A moment bootstrap for the extended Hubbard model on the chain at n = 1

Spin-½ electrons move on an infinite one-dimensional lattice. The bonds are j–(j+1). Each site has two bonds.

  H = Σ_bonds [−t T_ij + V q_i q_j] + Σ_sites (U/2) q_i²,

with T_ij = Σ_σ (c†_iσ c_jσ + h.c.) and q_i = n_i − 1. Here t = 1, V = 0.5 and U = 16. There is n = 1 electron per site, and e is the ground-state energy per site. Which families of operators raise the lower bound on e most?

Bounds on e are rounded outwards (lower ones down, upper ones up), and a tiny safety margin can shift even round values. Gaps and percentages come from the rounded bounds.

For any operators O_a, the matrix ⟨O_a† O_b⟩ is positive semidefinite. The expectation values (moments) of a ground state averaged over the symmetries of H, particle–hole included, obey this. So the least energy of all symmetric moments that do, and that have the given density, is a lower bound, which a sum of squares certifies. The equation of motion
  [c_1↑, H] = −[c_0↑ + c_2↑] + 16(n_1↓ − ½) c_1↑ + 0.5 [q_0 + q_2] c_1↑
suggests which O to try.

Positive density matrices on single bonds, kept throughout, give e ≥ −0.50001. At that optimum the amplitudes g = ⟨c†_i↑ c_j↑⟩ around a site have Σg² = 2 × 0.2353² ≈ 0.111, within Pauli's limit ⟨n↑⟩(1 − ⟨n↑⟩) = 0.500 × 0.500 ≈ 0.250. Operators are taken from windows: those of radius 0 to 10, counted in bonds, around the sites 0 1 2 3 4 5 6 7 hold 8, 10, 12, 14, …, 26 and 28 sites. Taking as O every c_i and c†_i in the largest window gains nothing at this precision. That optimum has Σg² = 2 × 0.2353² ≈ 0.111. The site is empty, spin up, spin down or doubly occupied with probabilities 0.029, 0.471, 0.471 and 0.029, for which Cauchy–Schwarz allows 0.471(√0.029 + √0.029)² ≈ 0.055, so no state has these moments. Adding b_iσ = (2n_i,−σ − 1)c_iσ gives −0.25391.

Upper bounds come from trial states. Uncorrelated sites, filled at random so as to minimize just the on-site terms, have energy 0. A Hartree–Fock state in a doubled cell (local spins up to 0.49, hardly any net spin) gives e ≤ −0.12847. Matrix-product states of bond dimension 16, 40 and 100 give e ≤ −0.17587, −0.17595 and −0.17597. A gap is the distance from a lower bound to −0.17597, relative to the energy 0.17597 gained over the uncorrelated sites.

Each round now tries every remaining family and keeps the best. One-site operators fill the window of radius 7, and the others that of radius 6, which has 19 bonds. Here a pair i, j is a bond; a triple i, j, k is any three connected sites; l is two bonds from i; S is the spin. Adjoints and all spin components are included. The 4-site ρ is the density matrix of the sites 0 1 2 3. A ground state also has ⟨[H, O]⟩ = 0, which is tried for number-conserving O of low degree whose equation needs no new moments. Each entry is the rise of the rounded lower bound, in percent of the distance 0.07794 from −0.25391 to the upper bound, and 0 stands for anything under 0.05.
family | new moments at first | round 1 | round 2 | round 3 | round 4 | round 5 | round 6
{n_i, n_i², S_i, c†_i c_j} | 150 | 9.6 | 1.4 | 3.7 | kept | kept | kept
{c_i c_i, c_i c_j} | 56 | 0 | 0 | 0.1 | 0.6 | 0.9 | 0.1
q_i c_j | 72 | 22.8 | 0.3 | 0.4 | 0.3 | 0 | 0.1
S_i c_j | 98 | 71.7 | 3.0 | 2.4 | 2.7 | 1.7 | 1.1
c†_i c_j c_j | 72 | 2.2 | 0.6 | 0.8 | 0.7 | 0.1 | 0.1
S_i S_j | 53 | 0 | 0 | 2.1 | 7.0 | kept | kept
q_i q_j | 19 | 0 | 0 | 0 | 0 | 0 | 0
S_i b_j | 98 | 72.5 | 2.1 | 2.4 | 2.4 | 1.8 | kept
q_i b_j | 72 | 20.0 | 0.2 | 0.3 | 0.2 | 0 | 0.1
c†_i c_j c_k | 363 | 6.0 | 0.6 | 0.2 | 0.1 | 0 | 0.1
q_i q_j c_k | 134 | 0 | 0 | 0 | 0 | 0 | 0.1
S_i S_l | 52 | 0 | 4.3 | kept | kept | kept | kept
4-site ρ | 252 | 79.5 | kept | kept | kept | kept | kept
⟨[H, O]⟩ = 0 | 0 | no equations | 0 | 0 | 0 | 0 | 0
Once {n_i, n_i², S_i, c†_i c_j} is in, the gain from S_i S_j grows from 2.1% to 7.0%. Once 4-site ρ is in, the gain from S_i S_l grows from 0% to 4.3%. Most of what S_i b_j offered in round 1 is also supplied by 4-site ρ. Most of what S_i c_j offered in round 1 is also supplied by 4-site ρ.

In the ladder each row adds to those above it. The last columns are some uncertified means at one optimum. Sums and limits use their unrounded values.
added | moments | largest matrix | seconds for this solve alone | lower bound | gap | q_i² | T_ij | q_i q_j | S_i·S_j | Σg² | its Cauchy–Schwarz limit
bonds only | 7 | 4 | <0.1 | −0.50001 | 184% | 0.059 | 0.941 | −0.059 | −0.706 | 0.111 | 0.055
c_i | 20 | 28 | <0.1 | −0.50001 | 184% | 0.059 | 0.941 | −0.059 | −0.706 | 0.111 | 0.055
b_i | 46 | 56 | <0.1 | −0.25391 | 44% | 0.031 | 0.485 | −0.031 | −0.485 | 0.029 | 0.030
4-site ρ | 298 | 56 | 0.3 | −0.19196 | 9.1% | 0.024 | 0.380 | −0.012 | −0.484 | 0.018 | 0.024
S_i S_l | 345 | 56 | 0.4 | −0.18858 | 7.2% | 0.024 | 0.375 | −0.012 | −0.469 | 0.018 | 0.023
{n_i, n_i², S_i, c†_i c_j} | 528 | 101 | 0.9 | −0.18571 | 5.5% | 0.024 | 0.369 | −0.012 | −0.457 | 0.017 | 0.023
S_i S_j | 673 | 120 | 2 | −0.18029 | 2.5% | 0.023 | 0.360 | −0.011 | −0.436 | 0.016 | 0.023
S_i b_j | 761 | 120 | 2 | −0.17889 | 1.7% | 0.023 | 0.355 | −0.011 | −0.436 | 0.016 | 0.022
S_i c_j | 913 | 132 | 3 | −0.17803 | 1.2% | 0.022 | 0.351 | −0.011 | −0.436 | 0.015 | 0.022
A spin with two neighbours has Σ_j S_i·S_j ≥ −1. In the row 'c_i', a site holds a spin with probability 0.942, which allows −0.942, yet the sum is −1.412. The later rows respect this to 0.01.

From the bound −0.17803 after round 6, leaving out {n_i, n_i², S_i, c†_i c_j} costs 0.00671; S_i S_j costs 0.00544; 4-site ρ costs 0.00158; b_i costs 0.00124; S_i b_j costs 0.00095; S_i c_j costs 0.00086; c_i costs 0.00078; S_i S_l costs next to nothing.

Result: −0.17803 ≤ e ≤ −0.17597, a gap of 1.2%. The best mean-field energy found, −0.12847, is too high by 0.04750 to 0.04956.